Is OCNCO⁺ linear or bent?

Let ρ be the departure of the C–N–C angle of OCNCO⁺ from 180°, in radians, and model the bend as motion in a whole plane with radius ρ. In cm⁻¹,

H = −1.4∇² + V, V = −2746.9ρ² + 2153.5ρ⁴.

V was fitted to MP2/def2-TZVPP energies along a relaxed scan to ρ = 1.1 (rms error 1 cm⁻¹), and K = 1.4 comes from the mass-weighted length of that path's inner part; the rounded numbers define H. Its levels E(n, ℓ) have n radial nodes and angular momentum ℓ. Bound γ = 1 − 4[E(0,1) − E(0,0)]/[E(1,0) − E(0,0)], which is −1 for a harmonic linear molecule and +1 for a rigidly bent one. All claims are about this model, not about experiment.

Bounds, including derived ones, are rounded outwards (lower ones down, upper ones up). Slacks come from the printed numbers.

V is lowest, −875.95, at an angle of 134.2°. Put t = ρ². The uncertainty relation in sector ℓ is ⟨−∇²⟩⟨t⟩ ≥ (ℓ + 1)², so a line under V(t) gives a bound. V exceeds its tangent at t = b by 2153.5(t − b)². For ℓ = 0, b = 0.6386 gives −878.22 + 2√(1.4·3.5502), so E(0,0) ≥ −874. For ℓ = 1, b = 0.641 gives −884.83 + 4√(1.4·13.887), so E(0,1) ≥ −868. For ℓ = 2, b = 0.645 gives −895.91 + 6√(1.4·31.115), so E(0,2) ≥ −857.

From above, the radial function ρ^p exp(−kt) has ⟨tʲ⟩ = (p + 1)…(p + j)/(2k)ʲ and kinetic energy 2Kk(1 + ℓ²/p), or 2Kk at ℓ = 0. For ℓ = 0, p = 18 and k = 15.3 give kinetic energy 42.84 and ⟨V⟩ = −1705.59 + 873.95, so E(0,0) ≤ −788.8. For ℓ = 1, p = 18 and k = 15.3 give kinetic energy 45.22 and ⟨V⟩ = −1705.59 + 873.95, so E(0,1) ≤ −786.4. For ℓ = 2, p = 18 and k = 15.2 give kinetic energy 52.02 and ⟨V⟩ = −1716.81 + 885.49, so E(0,2) ≤ −779.3.

Barta's bound, the least local energy Hψ/ψ of a nodeless radial function, can follow the shape of V. The function exp(−31.25t)(1 + 1.48t)^40 has local energy

(−156.52 − 6603.63t + 8884.1t² − 11621.2t³ + 4717.03t⁴)/(1 + 1.48t)²,

which dips to −791.11 at t = 0.5 and −791.15 at t = 0.73. The table gives its minimum, checked by Sturm's theorem, and each bound's slack, which is its distance to the opposite bound in the last row of the final table, relative to the zero-point energy 85.97.

ℓ | Barta's function | bound | slack | slack of the tangent | slack from above
0 | exp(−31.25t)(1 + 1.48t)^40 | −791.2 | 1.4% | 98% | 1.4%
1 | ρ exp(−32.375t)(1 + 1.32t)^43 | −788.56 | 1.1% | 94% | 1.4%
2 | ρ² exp(−33.924t)(1 + 1.18t)^47 | −781.7 | 1.4% | 89% | 1.4%

E(1,0) has a node, so Barta's bound does not reach it. Write V = −2110.64535 + 1517.03ρ² + 2153.5(ρ² − 0.99)², and replace the square of R = ρ² − 0.99 by RPR ≤ R², where P projects on N states of the oscillator in front, as Bazley and Fox do. That lowers every level and leaves a finite matrix. With Ritz values from above, in N + 1 states:

N | E(0,0) | E(0,1) | E(0,2) | E(1,0) | γ | time
3 | [−1468, −497] | [−1377, −555] | [−1287, −597] | [−1282, −174] | no bound | 10 ms
6 | [−937, −761] | [−859, −773] | [−800, −774] | [−729, −517] | [−20, 1] | 20 ms
9 | [−791.5, −789.8] | [−788.18, −787.49] | [−780.61, −780.43] | [−629.4, −621.1] | [0.900, 0.962] | 20 ms
12 | [−789.9878, −789.9782] | [−787.5975, −787.5958] | [−780.47180, −780.47121] | [−621.90, −621.73] | [0.94307, 0.94341] | 20 ms
15 | [−789.97981, −789.97978] | [−787.59615, −787.59611] | [−780.47131, −780.47128] | [−621.75964, −621.75895] | [0.943319, 0.943322] | 30 ms

So in this model OCNCO⁺ is close to the bent limit. Its ground level lies below the barrier to linearity, by about 790 cm⁻¹. E(1,0) − E(0,2), which is zero for an oscillator, lies in [158.71, 158.72].

Gaps and ratios use the printed bounds unless stated. Intermediate decimals and uncertified values are each rounded from full precision. The verdict uses the row N = 15.